Density-matrix bounds for S-nitrosomethanethiol (CH₃SNO) as it twists about N–S, (6e, 6o)

The model geometry is Cs, with these bond lengths in Å: C–S 1.79; N–S 1.82; N–O 1.17; C–H1, C–H3 1.09; C–H2 1.10. Angles: N–S–C 102°, O–N–S 117°, H2–C–S 107°, H1–C–S 111°. Dihedrals: H1–C–S–N −119°, O–N–S–C 0°, N–S–C–H2 0°. From there the two halves turn rigidly about N–S, until the dihedral C–S–N–O is θ = 0°, 30°, 60°, 90°, 120°, 150° and 180°. At each point H is the Coulomb Hamiltonian of 6 electrons in the 6 natural orbitals of a singlet CASSCF/6-31G solution, with 17 inner orbitals kept full. This finite model is defined by its integrals in double precision, and its lower bounds say nothing about the continuum.

Orbitals at 0° (main atomic weights):
1: σ(C–H3); C 2p 47%, H3 1s 41%
2: σ(N–S); N 2p 53%, S 3p 42%
3: π(N–O); O 2p 59%, N 2p 41%
4: π*(N–O); N 2p 55%, O 2p 40%
5: σ*(N–S); S 3p 44%, N 2p 34%
6: σ*(C–H3); H3 1s 54%, C 2p 30%

E(θ) is H's lowest singlet eigenvalue, in millihartree (mEh) from −566.197 hartree. The correlation energy will mean its depth below the restricted Hartree–Fock solution of H that is reached from Φ, the closed-shell determinant of these orbitals with most weight in that state. How do the lower bounds hold up along this path, and do MP2 or coupled cluster fall below them?

Energy bounds are rounded outwards (lower ones down, upper ones up), and MP2, CCSD and CCSD(T) energies towards E. The bounds' gaps, and the percentages that follow, come from the printed numbers.

⟨H⟩ is linear in the one- and two-electron density matrices (the moments), so its minimum under conditions that every state obeys is a lower bound, here certified in interval arithmetic. The minimizing moments are called the optimum. With annihilators a, occupations n = a†a and their total N, ⟨B†B⟩ ≥ 0 for any linear combination B of monomials aa (D), a†a† (Q) or a†a (G). For aaa (T1) or a†aa (T2), the three-electron terms cancel in ⟨B†B + BB†⟩ ≥ 0. The moments are spin-invariant, and obey the sum rules ⟨X(N − 6)⟩ = ⟨XS_z⟩ = 0 for X = 1 or a†a.

Full CI gives the trial state Ψ, which is numerically exact, so the gaps below are the lower bounds' own slack.
θ | natural occupations | weight of Φ | correlation energy | E ≤
0° | 1.98 1.95 1.89 0.11 0.05 0.02 | 0.91 | 93.7 | −94.679
30° | 1.98 1.95 1.89 0.11 0.05 0.02 | 0.91 | 95.0 | −91.801
60° | 1.98 1.94 1.89 0.11 0.06 0.02 | 0.91 | 97.4 | −85.276
90° | 1.98 1.94 1.88 0.12 0.06 0.02 | 0.91 | 98.8 | −82.583
120° | 1.98 1.94 1.88 0.12 0.06 0.02 | 0.91 | 98.5 | −86.882
150° | 1.98 1.94 1.89 0.11 0.06 0.02 | 0.91 | 97.4 | −93.363
180° | 1.98 1.94 1.89 0.11 0.06 0.02 | 0.91 | 96.8 | −96.263

Lower bounds, with each gap as a share of the correlation energy:
θ | DQ | DQG | DQG+T1 | DQG+T1+T2
0° | −320 (240%) | −97.04 (2.5%) | −95.037 (0.38%) | −94.756 (0.082%)
30° | −315 (235%) | −94.18 (2.5%) | −92.162 (0.38%) | −91.874 (0.077%)
60° | −306 (227%) | −87.68 (2.5%) | −85.639 (0.37%) | −85.350 (0.076%)
90° | −298 (218%) | −84.99 (2.4%) | −82.934 (0.36%) | −82.662 (0.080%)
120° | −292 (208%) | −89.20 (2.4%) | −87.204 (0.33%) | −86.959 (0.078%)
150° | −288.1 (200%) | −95.61 (2.3%) | −93.680 (0.33%) | −93.436 (0.075%)
180° | −289.5 (200%) | −98.55 (2.4%) | −96.602 (0.35%) | −96.337 (0.076%)
mean seconds | 0.08 | 0.2 | 0.3 | 2.0

Next is the DQG optimum, uncertified. An eigenvalue is the least value of a condition's mean square over B with coefficients of norm 1 (– if above −10⁻⁵).
θ | DQG gap | largest difference from Ψ's occupations | T1 eigenvalue | T2 eigenvalue | gap closed by T1
0° | 2.361 | 0.0031 | −0.0053 | −0.0087 | 85%
30° | 2.379 | 0.0032 | −0.0055 | −0.0089 | 85%
60° | 2.404 | 0.0034 | −0.0057 | −0.0092 | 85%
90° | 2.407 | 0.0034 | −0.0057 | −0.0094 | 85%
120° | 2.318 | 0.0032 | −0.0056 | −0.0094 | 86%
150° | 2.247 | 0.0031 | −0.0056 | −0.0093 | 86%
180° | 2.287 | 0.0032 | −0.0057 | −0.0094 | 85%

At 0°, Ψ has the leading weights |222000⟩ 0.914, |220200⟩ 0.050, |202020⟩ 0.023 (digits are occupations of that point's natural orbitals, in order). The DQG optimum violates T1, for example on orbitals 2 [σ(N–S)], 3 [π(N–O)], 4 [π*(N–O)] and 5 [σ*(N–S)]. Take B₁ = a₅↓a₅↑a₃↑ and B₂ = a₅↑a₄↓a₂↑ (braces are anticommutators).
rounded mean of | Ψ | DQG
{B₁†, B₁} = n₃↑n₅↑n₅↓ + (1−n₃↑)(1−n₅↑)(1−n₅↓) = 1 − n₃↑ − n₅↑ − n₅↓ + n₃↑n₅↑ + n₃↑n₅↓ + n₅↑n₅↓ | 0.0730 | 0.0707
{B₂†, B₂} = n₂↑n₄↓n₅↑ + (1−n₂↑)(1−n₄↓)(1−n₅↑) | 0.0009 | −0.0006
{B₁†, B₂} = −[n₅↑ + (1−n₅↑)]a†₃↑a†₅↓a₄↓a₂↑ = −a†₃↑a†₅↓a₄↓a₂↑ | −0.0076 | −0.0124
The last column's −0.0006 for B₂ is already impossible, and the cross term makes it worse. For B = B₁ + 4B₂, ⟨B†B + BB†⟩ = 0.0707 − 16×0.0006 − 8×0.0124 = −0.0381, against 0.0266 in Ψ. Alone, this 2×2 block gives E ≥ −96.76, closing 12% of the gap.

That optimum also violates T2, for example on orbitals 2 [σ(N–S)], 3 [π(N–O)], 4 [π*(N–O)] and 5 [σ*(N–S)]. Take B₁ = a†₄↓a₅↓a₅↑ and B₂ = a†₃↑a₅↑a₂↑.
rounded mean of | Ψ | DQG
{B₁†, B₁} = (1−n₄↓)n₅↑n₅↓ + n₄↓(1−n₅↑)(1−n₅↓) = n₄↓ − n₄↓n₅↑ − n₄↓n₅↓ + n₅↑n₅↓ | 0.0731 | 0.0713
{B₂†, B₂} = n₂↑(1−n₃↑)n₅↑ + (1−n₂↑)n₃↑(1−n₅↑) | 0.0010 | −0.0006
{B₁†, B₂} = −[n₅↑ + (1−n₅↑)]a†₃↑a†₅↓a₄↓a₂↑ = −a†₃↑a†₅↓a₄↓a₂↑ | −0.0076 | −0.0124
The last column's −0.0006 for B₂ is already impossible, and the cross term makes it worse. For B = B₁ + 4B₂, ⟨B†B + BB†⟩ = 0.0713 − 16×0.0006 − 8×0.0124 = −0.0375, against 0.0283 in Ψ. Alone, this 2×2 block gives E ≥ −96.78, closing 11% of the gap.

At 60°, Ψ has the leading weights |222000⟩ 0.909, |220200⟩ 0.053, |202020⟩ 0.024. The DQG optimum violates T1, for example on orbitals 2 [σ(N–S)], 3 [π(N–O)], 4 [π*(N–O)] and 5 [σ*(N–S)]. Take B₁ = a₅↓a₅↑a₃↑ and B₂ = a₅↑a₄↓a₂↑.
rounded mean of | Ψ | DQG
{B₁†, B₁} = n₃↑n₅↑n₅↓ + (1−n₃↑)(1−n₅↑)(1−n₅↓) = 1 − n₃↑ − n₅↑ − n₅↓ + n₃↑n₅↑ + n₃↑n₅↓ + n₅↑n₅↓ | 0.0777 | 0.0756
{B₂†, B₂} = n₂↑n₄↓n₅↑ + (1−n₂↑)(1−n₄↓)(1−n₅↑) | 0.0011 | −0.0004
{B₁†, B₂} = −[n₅↑ + (1−n₅↑)]a†₃↑a†₅↓a₄↓a₂↑ = −a†₃↑a†₅↓a₄↓a₂↑ | 0.0082 | 0.0136
The last column's −0.0004 for B₂ is already impossible, and the cross term makes it worse. For B = B₁ − 4B₂, ⟨B†B + BB†⟩ = 0.0756 − 16×0.0004 − 8×0.0136 = −0.0396, against 0.0297 in Ψ. Alone, this 2×2 block, the better of two tried, gives E ≥ −87.41, closing 11% of the gap.

At 90°, where the DQG gap is largest in mEh, Ψ has the leading weights |222000⟩ 0.907, |220200⟩ 0.054, |202020⟩ 0.025. The DQG optimum violates T1, for example on orbitals 2 [σ(N–S)], 3 [π(N–O)], 4 [π*(N–O)] and 5 [σ*(N–S)]. Take B₁ = a₅↓a₅↑a₃↑ and B₂ = a₅↑a₄↓a₂↑.
rounded mean of | Ψ | DQG
{B₁†, B₁} = n₃↑n₅↑n₅↓ + (1−n₃↑)(1−n₅↑)(1−n₅↓) = 1 − n₃↑ − n₅↑ − n₅↓ + n₃↑n₅↑ + n₃↑n₅↓ + n₅↑n₅↓ | 0.0797 | 0.0775
{B₂†, B₂} = n₂↑n₄↓n₅↑ + (1−n₂↑)(1−n₄↓)(1−n₅↑) | 0.0011 | −0.0003
{B₁†, B₂} = −[n₅↑ + (1−n₅↑)]a†₃↑a†₅↓a₄↓a₂↑ = −a†₃↑a†₅↓a₄↓a₂↑ | −0.0086 | −0.0141
The last column's −0.0003 for B₂ is already impossible, and the cross term makes it worse. For B = B₁ + 4B₂, ⟨B†B + BB†⟩ = 0.0775 − 16×0.0003 − 8×0.0141 = −0.0401, against 0.0285 in Ψ. Alone, this 2×2 block gives E ≥ −84.70, closing 12% of the gap.

That optimum also violates T2, for example on orbitals 2 [σ(N–S)], 3 [π(N–O)], 4 [π*(N–O)] and 5 [σ*(N–S)]. Take B₁ = a†₄↓a₅↓a₅↑ and B₂ = a†₃↑a₅↑a₂↑.
rounded mean of | Ψ | DQG
{B₁†, B₁} = (1−n₄↓)n₅↑n₅↓ + n₄↓(1−n₅↑)(1−n₅↓) = n₄↓ − n₄↓n₅↑ − n₄↓n₅↓ + n₅↑n₅↓ | 0.0798 | 0.0778
{B₂†, B₂} = n₂↑(1−n₃↑)n₅↑ + (1−n₂↑)n₃↑(1−n₅↑) | 0.0012 | −0.0004
{B₁†, B₂} = −[n₅↑ + (1−n₅↑)]a†₃↑a†₅↓a₄↓a₂↑ = −a†₃↑a†₅↓a₄↓a₂↑ | −0.0086 | −0.0141
The last column's −0.0004 for B₂ is already impossible, and the cross term makes it worse. For B = B₁ + 4B₂, ⟨B†B + BB†⟩ = 0.0778 − 16×0.0004 − 8×0.0141 = −0.0414, against 0.0302 in Ψ. Alone, this 2×2 block gives E ≥ −84.73, closing 11% of the gap.

MP2, CCSD (iterated from the CISD amplitudes) and CCSD(T) are floating-point values for the same H, on the restricted Hartree–Fock solution that Φ relaxes to.
θ | HOMO–LUMO gap (hartree) | MP2 | CCSD | CCSD(T)
0° | 0.71 | −59.4 | −94.45 | −94.596
30° | 0.71 | −55.9 | −91.56 | −91.712
60° | 0.69 | −48.1 | −85.02 | −85.177
90° | 0.68 | −44.8 | −82.34 | −82.482
120° | 0.68 | −49.2 | −86.67 | −86.791
150° | 0.69 | −56.0 | −93.16 | −93.281
180° | 0.69 | −59.2 | −96.06 | −96.183
All the values shown lie above the upper bounds, and so above E.

One point's lower bound and another's upper bound enclose E(90°) − E(180°), which the trial energies put at 13.68.
conditions | at least | at most | width over that
DQG | −84.99 − (−96.263) = 11.273 | −82.583 − (−98.55) = 15.967 | 34%
DQG+T1 | −82.934 − (−96.263) = 13.329 | −82.583 − (−96.602) = 14.019 | 5.0%
DQG+T1+T2 | −82.662 − (−96.263) = 13.601 | −82.583 − (−96.337) = 13.754 | 1.1%
DQG+T1 proves that 180° is the lowest of these points in this orbital space, whereas DQG cannot rule out 0°.